Sharing the field among bonds: the XYZ model in a field on an open chain of five sites

Each site has a spin ½ with Pauli matrices X, Y, Z, and a string is a product of these. Enclose the lowest eigenvalue E₀ of
  (a) H = −2X₁X₂ − Y₁Y₂ + Z₁Z₂ − 3X₂X₃ + Z₂Z₃ − 3X₃X₄ + Z₃Z₄ − 2X₄X₅ − Y₄Y₅ + Z₄Z₅ − 4Z₁ − 6Z₂ − 6Z₃ − 6Z₄ − 4Z₅
  (b) H = −3X₁X₂ − Y₁Y₂ − 5X₂X₃ − Y₂Y₃ + Z₂Z₃ − 5X₃X₄ − Y₃Y₄ + Z₃Z₄ − 3X₄X₅ − Y₄Y₅ − 8Z₁ − 3Z₂ − 8Z₃ − 3Z₄ − 8Z₅
  (c) H = 4X₁X₂ + Y₁Y₂ + 4X₂X₃ − 2Y₂Y₃ + 4X₃X₄ − 2Y₃Y₄ + 4X₄X₅ + Y₄Y₅ − 8Z₁ − 8Z₂ − 2Z₃ − 8Z₄ − 8Z₅

Bounds are rounded outwards (lower ones down, upper ones up). Percentages come from the rounded numbers as printed.

(a) Giving each term its own lowest eigenvalue, E₀ ≥ −42. On one bond, ZZ = q = ±1 is conserved, so YY = −qXX and the second Z is q times the first. That leaves two anticommuting strings, so xXX + yYY + zZZ with fields −b and −b′ has the lowest level qz − √((x − qy)² + (b + qb′)²), listed below for q = 1 and then −1. Each site's field may be divided among its bonds so as to raise the total. Split H into the left sides of
  −2X₁X₂ − Y₁Y₂ + Z₁Z₂ − 4Z₁ − 2Z₂ ≥ min(1 − √(1² + 6²), −1 − √(3² + 2²)) = 1 − √37
  −3X₂X₃ + Z₂Z₃ − 4Z₂ − 3Z₃ ≥ min(1 − √(3² + 7²), −1 − √(3² + 1²)) = 1 − √58
  −3X₃X₄ + Z₃Z₄ − 3Z₃ − 4Z₄ ≥ 1 − √58
  −2X₄X₅ − Y₄Y₅ + Z₄Z₅ − 2Z₄ − 4Z₅ ≥ 1 − √37
So E₀ ≥ 4 − 2√37 − 2√58 ≥ −23.3971.

For an upper bound, take these blocks side by side (unnormalized, with Z = 1 on ↑):
  |↑⟩ on site 1, with ⟨X₁⟩ = ⟨Y₁⟩ = 0, ⟨Z₁⟩ = 1
  7|↑↑↑⟩ + |↑↓↓⟩ + |↓↓↑⟩ on sites 2, 3 and 4, with ⟨X₂⟩ = ⟨Y₂⟩ = ⟨X₄⟩ = ⟨Y₄⟩ = 0, ⟨Z₂⟩ = ⟨Z₄⟩ = ⟨Z₂Z₃⟩ = ⟨Z₃Z₄⟩ = 49/51, ⟨Z₃⟩ = 47/51, ⟨X₂X₃⟩ = ⟨X₃X₄⟩ = 14/51
  |↑⟩ on site 5, with ⟨X₅⟩ = ⟨Y₅⟩ = 0, ⟨Z₅⟩ = 1
A term's mean is the product of its parts' means in the blocks. This gives ⟨H⟩ = 49/51 − 3·(14/51) + 49/51 − 3·(14/51) + 49/51 + 49/51 − 4 − 6·(49/51) − 6·(47/51) − 6·(49/51) − 4 = −1166/51 ≤ −22.8627.

Hence −23.3971 ≤ E₀ ≤ −22.8627, a gap of 2.3% of the trial energy's depth below the spectrum's mean (at 0). Numerically (uncertified) E₀ ≈ −23.0796, so the lower bound has 59% of the slack.

(b) Term by term, E₀ ≥ −52. Split H into the left sides of
  −3X₁X₂ − Y₁Y₂ − 8Z₁ − (1/2)Z₂ ≥ min(−√(2² + (17/2)²), −√(4² + (15/2)²)) = −√305/2
  −5X₂X₃ − Y₂Y₃ + Z₂Z₃ − (5/2)Z₂ − 4Z₃ ≥ min(1 − √(4² + (13/2)²), −1 − √(6² + (3/2)²)) = −1 − 3√17/2
  −5X₃X₄ − Y₃Y₄ + Z₃Z₄ − 4Z₃ − (5/2)Z₄ ≥ −1 − 3√17/2
  −3X₄X₅ − Y₄Y₅ − (1/2)Z₄ − 8Z₅ ≥ −√305/2
So E₀ ≥ −2 − 3√17 − √305 ≥ −31.8336.

For an upper bound, take these blocks side by side:
  5|↑⟩ + |↓⟩ on site 1, with ⟨X₁⟩ = 5/13, ⟨Y₁⟩ = 0, ⟨Z₁⟩ = 12/13
  3|↑⟩ + 2|↓⟩ on site 2, with ⟨X₂⟩ = 12/13, ⟨Y₂⟩ = 0, ⟨Z₂⟩ = 5/13
  2|↑⟩ + |↓⟩ on site 3, with ⟨X₃⟩ = 4/5, ⟨Y₃⟩ = 0, ⟨Z₃⟩ = 3/5
  3|↑⟩ + 2|↓⟩ on site 4, with ⟨X₄⟩ = 12/13, ⟨Y₄⟩ = 0, ⟨Z₄⟩ = 5/13
  5|↑⟩ + |↓⟩ on site 5, with ⟨X₅⟩ = 5/13, ⟨Y₅⟩ = 0, ⟨Z₅⟩ = 12/13
This gives ⟨H⟩ = −3·(5/13)·(12/13) − 5·(12/13)·(4/5) + (5/13)·(3/5) − 5·(4/5)·(12/13) + (3/5)·(5/13) − 3·(12/13)·(5/13) − 8·(12/13) − 3·(5/13) − 8·(3/5) − 3·(5/13) − 8·(12/13) ≤ −30.9301.

Hence −31.8336 ≤ E₀ ≤ −30.9301, a gap of 2.9% of the trial energy's depth below the spectrum's mean (at 0). Numerically E₀ ≈ −31.1777, so the lower bound has 73% of the slack.

(c) Term by term, E₀ ≥ −56. Split H into the left sides of
  4X₁X₂ + Y₁Y₂ − 8Z₁ − (1/2)Z₂ ≥ min(−√(3² + (17/2)²), −√(5² + (15/2)²)) = −5√13/2
  4X₂X₃ − 2Y₂Y₃ − (15/2)Z₂ − Z₃ ≥ min(−√(6² + (17/2)²), −√(2² + (13/2)²)) = −√433/2
  4X₃X₄ − 2Y₃Y₄ − Z₃ − (15/2)Z₄ ≥ −√433/2
  4X₄X₅ + Y₄Y₅ − (1/2)Z₄ − 8Z₅ ≥ −5√13/2
So E₀ ≥ −5√13 − √433 ≥ −38.8365.

For an upper bound, take these blocks side by side:
  |↑⟩ on site 1, with ⟨X₁⟩ = ⟨Y₁⟩ = 0, ⟨Z₁⟩ = 1
  4|↑↑↑⟩ − |↑↓↓⟩ − |↓↓↑⟩ on sites 2, 3 and 4, with ⟨X₂⟩ = ⟨Y₂⟩ = ⟨X₄⟩ = ⟨Y₄⟩ = 0, ⟨Z₂⟩ = ⟨Z₄⟩ = 8/9, ⟨Z₃⟩ = 7/9, ⟨X₂X₃⟩ = ⟨X₃X₄⟩ = −4/9, ⟨Y₂Y₃⟩ = ⟨Y₃Y₄⟩ = 4/9
  |↑⟩ on site 5, with ⟨X₅⟩ = ⟨Y₅⟩ = 0, ⟨Z₅⟩ = 1
This gives ⟨H⟩ = 4·(−4/9) − 2·(4/9) + 4·(−4/9) − 2·(4/9) − 8 − 8·(8/9) − 2·(7/9) − 8·(8/9) − 8 = −334/9 ≤ −37.1111.

Hence −38.8365 ≤ E₀ ≤ −37.1111, a gap of 4.6% of the trial energy's depth below the spectrum's mean (at 0). Numerically E₀ ≈ −37.8220, so the lower bound has 59% of the slack.